Two-electron density-matrix bounds for hypofluorous acid (HOF), (12e, 8o)

The model geometry is Cs, with these bond lengths in Å: O–F 1.40; O–H 0.97. Angle: H–O–F 99°. H is the Coulomb Hamiltonian of 12 electrons in the 8 natural orbitals of a ¹A′ CASSCF/cc-pVDZ solution, with 3 inner orbitals (2 a′, 1 a″) kept full. This finite model is defined by its integrals in double precision, and its lower bounds say nothing about the continuum.

Orbitals (Cs labels; main atomic weights):
1 (a′): F 2p
2 (a′): F 2s
3 (a″): π*(O–F); O 2p 81%, F 2p 19%
4 (a′): on O; O 2s 76%, O 2p 10%
5 (a′): σ(O–H); O 2p 67%, H 1s 28%
6 (a′): σ(O–F); F 2p 56%, O 2p 42%
7 (a′): σ*(O–F); O 2p 51%, F 2p 39%
8 (a′): σ*(O–H); H 1s 60%, O 2p 22%, non-valence 10%

The determinant Φ with occupations |22222200⟩ lies at −174.7439 hartree. E is H's lowest singlet eigenvalue, in millihartree (mEh) from there, and −E will be called the correlation energy. How closely does each positivity condition bound E, and what does it forbid?

Energy bounds are rounded outwards (lower ones down, upper ones up). The gaps and percentages that follow come from the printed numbers, and are rounded down where marked ≥.

⟨H⟩ is linear in the one- and two-electron density matrices (the moments), so its minimum under conditions that every state obeys is a lower bound, here certified in interval arithmetic. The minimizing moments are called the optimum. With annihilators a, occupations n = a†a and their total N, ⟨B†B⟩ ≥ 0 for any linear combination B of monomials aa (D), a†a† (Q) or a†a (G). For aaa (T1) or a†aa (T2), the three-electron terms cancel in ⟨B†B + BB†⟩ ≥ 0. The moments are spin-invariant, and obey the sum rules ⟨X(N − 12)⟩ = ⟨XS_z⟩ = 0 for X = 1 or a†a. So the 12 electrons form 21 singlet and 45 triplet pairs, and the 4 holes 3 and 3. The 751 distinct moments fill blocks of these sizes.
operators | A′ | A″
D, Q, spin 0 | 29 | 7
D, Q, spin 1 | 21 | 7
G, spin 0 | 50 | 14
G, spin 1 | 50 | 14
T1, spin 1/2 | 119 | 49
T1, spin 3/2 | 35 | 21
T2, spin 1/2 | 364 | 148
T2, spin 3/2 | 154 | 70

H couples Φ by V = 260 mEh to a function with occupations |22222020⟩ that lies Δ = 1210 above it, so those two alone reach about Δ/2 − √(V² + Δ²/4) = −54. Full CI (224 ¹A′ functions) gives a state Ψ with the leading weights |22222200⟩ 0.948, |22222020⟩ 0.036, |22220202⟩ 0.0094, |22221111⟩ 0.0031, |22202220⟩ 0.00079, |22022220⟩ 0.00078 and occupations 2.000, 1.999, 1.998, 1.997, 1.976, 1.923, 0.082, 0.024. Ψ proves E ≤ −87.7621 and is numerically exact, so a lower bound's gap to that is its own slack. Among cheaper upper bounds, CISD (69 functions) gives −85.6 and CISDT (159 functions) gives −86.05.

In the ladder, Pauli caps each spin orbital at one electron. An eigenvalue is the least value of a condition's mean square over B with coefficients of norm 1, and the last column has those below −10⁻⁵ of the next two conditions, at each optimum.
conditions | E ≥ | gap | gap over −E | seconds | eigenvalues
D | −19967 | 19879.2379 | 22651% | 0.2 | Q −4.9, G −30
D+Pauli | −14329 | 14241.2379 | 16227% | 0.3 | Q −1.0, G −10
DQ | −189.4 | 101.6379 | 116% | 0.3 | G −0.29, T1 −0.12
DG | −123.8 | 36.0379 | 41% | 0.4 | Q −0.12, T1 −0.10
DQG | −90.85 | 3.0879 | 3.5% | 0.5 | T1 −0.0025, T2 −0.0047
DQG+T1 | −89.583 | 1.8209 | 2.1% | 0.9 | T2 −0.0021
DQG+T2 | −87.8174 | 0.0553 | 0.063% | 6.2 | –
DQG+T1+T2 | −87.8171 | 0.0550 | 0.063% | 6.8 | –

D alone lets orbital 2 [F 2s] hold 5.47 electrons, and Pauli closes 28% of the D gap.

The D+Pauli optimum violates Q, for example on orbitals 1 [F 2p] and 6 [σ(O–F)]. For B = a†₁↑a†₆↑, B†B = (1−n₁↑)(1−n₆↑) = 1 − n₁↑ − n₆↑ + n₁↑n₆↑ has the rounded mean 0.000 in Ψ, but −0.998 in that optimum. In all, Q closes 99.3% of the D+Pauli gap. Imposing this inequality alone gives E ≥ −14138, or 1.4% of the gain from Q. All of Q on these 2 orbitals gives E ≥ −13677, or 4.6% of that gain.

The DQ optimum violates G, for example on orbitals 5 [σ(O–H)], 6 [σ(O–F)], 7 [σ*(O–F)] and 8 [σ*(O–H)]. Take B₁ = a†₇↑a₆↑, B₂ = a†₆↓a₇↓ and B₃ = a†₅↑a₈↑.
rounded mean of | Ψ | DQ
B₁†B₁ = n₆↑(1−n₇↑) = n₆↑ − n₆↑n₇↑ | 0.959 | 0.945
B₂†B₂ = (1−n₆↓)n₇↓ = n₇↓ − n₆↓n₇↓ | 0.038 | 0.049
B₃†B₃ = (1−n₅↑)n₈↑ = n₈↑ − n₅↑n₈↑ | 0.011 | 0.049
B₁†B₂ = a†₆↑a₇↑a†₆↓a₇↓ = a†₆↑a†₆↓a₇↓a₇↑ | −0.187 | −0.236
B₁†B₃ = a†₆↑a₇↑a†₅↑a₈↑ = −a†₅↑a†₆↑a₈↑a₇↑ | 0.020 | 0.215
B₂†B₃ = a†₇↓a₆↓a†₅↑a₈↑ = −a†₅↑a†₇↓a₈↑a₆↓ | −0.006 | 0.000
For B = B₁ + 2B₂ − 2B₃, the last column gives ⟨B†B⟩ = 0.945 + 4×0.049 + 4×0.049 − 4×0.236 − 4×0.215 − 8×0.000 = −0.467, against 0.375 in Ψ. In all, G closes 97% of the DQ gap. Imposing this 3×3 block alone gives E ≥ −155.7, or 34% of the gain from G. All of G on these 4 orbitals gives E ≥ −100.93, or 90% of that gain.

The DG optimum violates Q, for example on orbital 1 [F 2p]. For B = a†₁↑a†₁↓, B†B = (1−n₁↑)(1−n₁↓) = 1 − n₁↑ − n₁↓ + n₁↑n₁↓ has the rounded mean 0.000 in Ψ, but −0.020 in that optimum. In all, Q closes 91% of the DG gap. Imposing this inequality alone gives E ≥ −120.0, or 12% of the gain from Q.

The DQG optimum violates T1, for example on orbitals 5 [σ(O–H)], 6 [σ(O–F)], 7 [σ*(O–F)] and 8 [σ*(O–H)]. Take B₁ = a₇↑a₅↓a₅↑ and B₂ = a₈↑a₆↓a₅↑ (braces are anticommutators).
rounded mean of | Ψ | DQG
{B₁†, B₁} = n₅↑n₅↓n₇↑ + (1−n₅↑)(1−n₅↓)(1−n₇↑) = 1 − n₅↑ − n₅↓ − n₇↑ + n₅↑n₅↓ + n₅↑n₇↑ + n₅↓n₇↑ | 0.0479 | 0.0458
{B₂†, B₂} = n₅↑n₆↓n₈↑ + (1−n₅↑)(1−n₆↓)(1−n₈↑) | 0.0007 | 0.0005
{B₁†, B₂} = [n₅↑ + (1−n₅↑)]a†₅↓a†₇↑a₈↑a₆↓ = a†₅↓a†₇↑a₈↑a₆↓ | 0.0034 | 0.0071
In the last column the cross term's size exceeds the Cauchy–Schwarz limit √(0.0458×0.0005) = 0.0048. For B = B₁ − 5B₂, ⟨B†B + BB†⟩ = 0.0458 + 25×0.0005 − 10×0.0071 = −0.0127, against 0.0314 in Ψ. In all, T1 closes 41% of the DQG gap. Imposing this 2×2 block alone gives E ≥ −90.77, or 6.3% of the gain from T1. All of T1 on these 4 orbitals gives E ≥ −90.34, or 40% of that gain.

The DQG optimum violates T2, for example on orbitals 5 [σ(O–H)], 6 [σ(O–F)], 7 [σ*(O–F)] and 8 [σ*(O–H)]. Take B₁ = a†₅↓a₆↑a₅↑ and B₂ = a†₇↓a₈↑a₅↑.
rounded mean of | Ψ | DQG
{B₁†, B₁} = n₅↑(1−n₅↓)n₆↑ + (1−n₅↑)n₅↓(1−n₆↑) = n₅↓ − n₅↑n₅↓ + n₅↑n₆↑ − n₅↓n₆↑ | 0.0010 | 0.0005
{B₂†, B₂} = n₅↑(1−n₇↓)n₈↑ + (1−n₅↑)n₇↓(1−n₈↑) | 0.0004 | −0.0003
{B₁†, B₂} = [n₅↑ + (1−n₅↑)]a†₆↑a†₇↓a₈↑a₅↓ = a†₆↑a†₇↓a₈↑a₅↓ | −0.0003 | −0.0011
The last column's −0.0003 for B₂ is already impossible, and the cross term makes it worse. For B = B₁ + B₂, ⟨B†B + BB†⟩ = 0.0005 − 0.0003 − 2×0.0011 = −0.0020, against 0.0008 in Ψ. In all, T2 closes 98% of the DQG gap. Imposing this 2×2 block alone gives E ≥ −90.74, or 3.6% of the gain from T2. All of T2 on these 4 orbitals gives E ≥ −89.410, or 47% of that gain.

The DQG+T1 optimum violates T2, for example on orbitals 5 [σ(O–H)], 7 [σ*(O–F)] and 8 [σ*(O–H)]. Take B₁ = a†₅↓a₈↑a₅↑ and B₂ = a†₇↓a₈↑a₇↑.
rounded mean of | Ψ | DQG+T1
{B₁†, B₁} = n₅↑(1−n₅↓)n₈↑ + (1−n₅↑)n₅↓(1−n₈↑) = n₅↓ − n₅↑n₅↓ + n₅↑n₈↑ − n₅↓n₈↑ | 0.0004 | 0.0005
{B₂†, B₂} = n₇↑(1−n₇↓)n₈↑ + (1−n₇↑)n₇↓(1−n₈↑) | 0.0008 | 0.0003
{B₁†, B₂} = [n₈↑ + (1−n₈↑)]a†₅↑a†₇↓a₇↑a₅↓ = a†₅↑a†₇↓a₇↑a₅↓ | 0.0005 | 0.0009
In the last column the cross term's size exceeds the Cauchy–Schwarz limit √(0.0005×0.0003) = 0.0004. For B = B₁ − B₂, ⟨B†B + BB†⟩ = 0.0005 + 0.0003 − 2×0.0009 = −0.0010, against 0.0002 in Ψ. In all, T2 closes 97% of the DQG+T1 gap. Imposing this 2×2 block alone gives E ≥ −89.518, or 3.7% of the gain from T2. All of T2 on these 3 orbitals gives E ≥ −89.426, or 8.9% of that gain.

The optima's moments, here and above, are uncertified. In this selection, n with no arrow counts both spins.
rounded mean of | Ψ | DQG+T1+T2 | DQG+T1 | DQG | DQ
n₁ | 2.000 | 2.000 | 1.999 | 1.999 | 1.997
n₂ | 1.999 | 1.999 | 1.999 | 1.999 | 1.999
n₃ | 1.998 | 1.998 | 1.997 | 1.997 | 1.998
n₄ | 1.997 | 1.997 | 1.997 | 1.997 | 1.995
n₅ | 1.976 | 1.976 | 1.976 | 1.974 | 1.901
n₆ | 1.923 | 1.923 | 1.922 | 1.921 | 1.901
n₇ | 0.082 | 0.082 | 0.084 | 0.085 | 0.109
n₈ | 0.024 | 0.024 | 0.026 | 0.026 | 0.100
a†₇↑a†₇↓a₆↓a₆↑ | −0.187 | −0.187 | −0.189 | −0.190 | −0.236
a†₈↑a†₈↓a₅↓a₅↑ | −0.099 | −0.099 | −0.100 | −0.102 | −0.234
a†₇↑a†₇↓a₄↓a₄↑ | −0.028 | −0.028 | −0.030 | −0.030 | −0.039

So −87.8171 ≤ E ≤ −87.7621. CISD provably holds at least 85.6/90.85 ≥ 94.2% of the correlation energy by DQG, and 85.6/87.8171 ≥ 97.4% by DQG+T1+T2.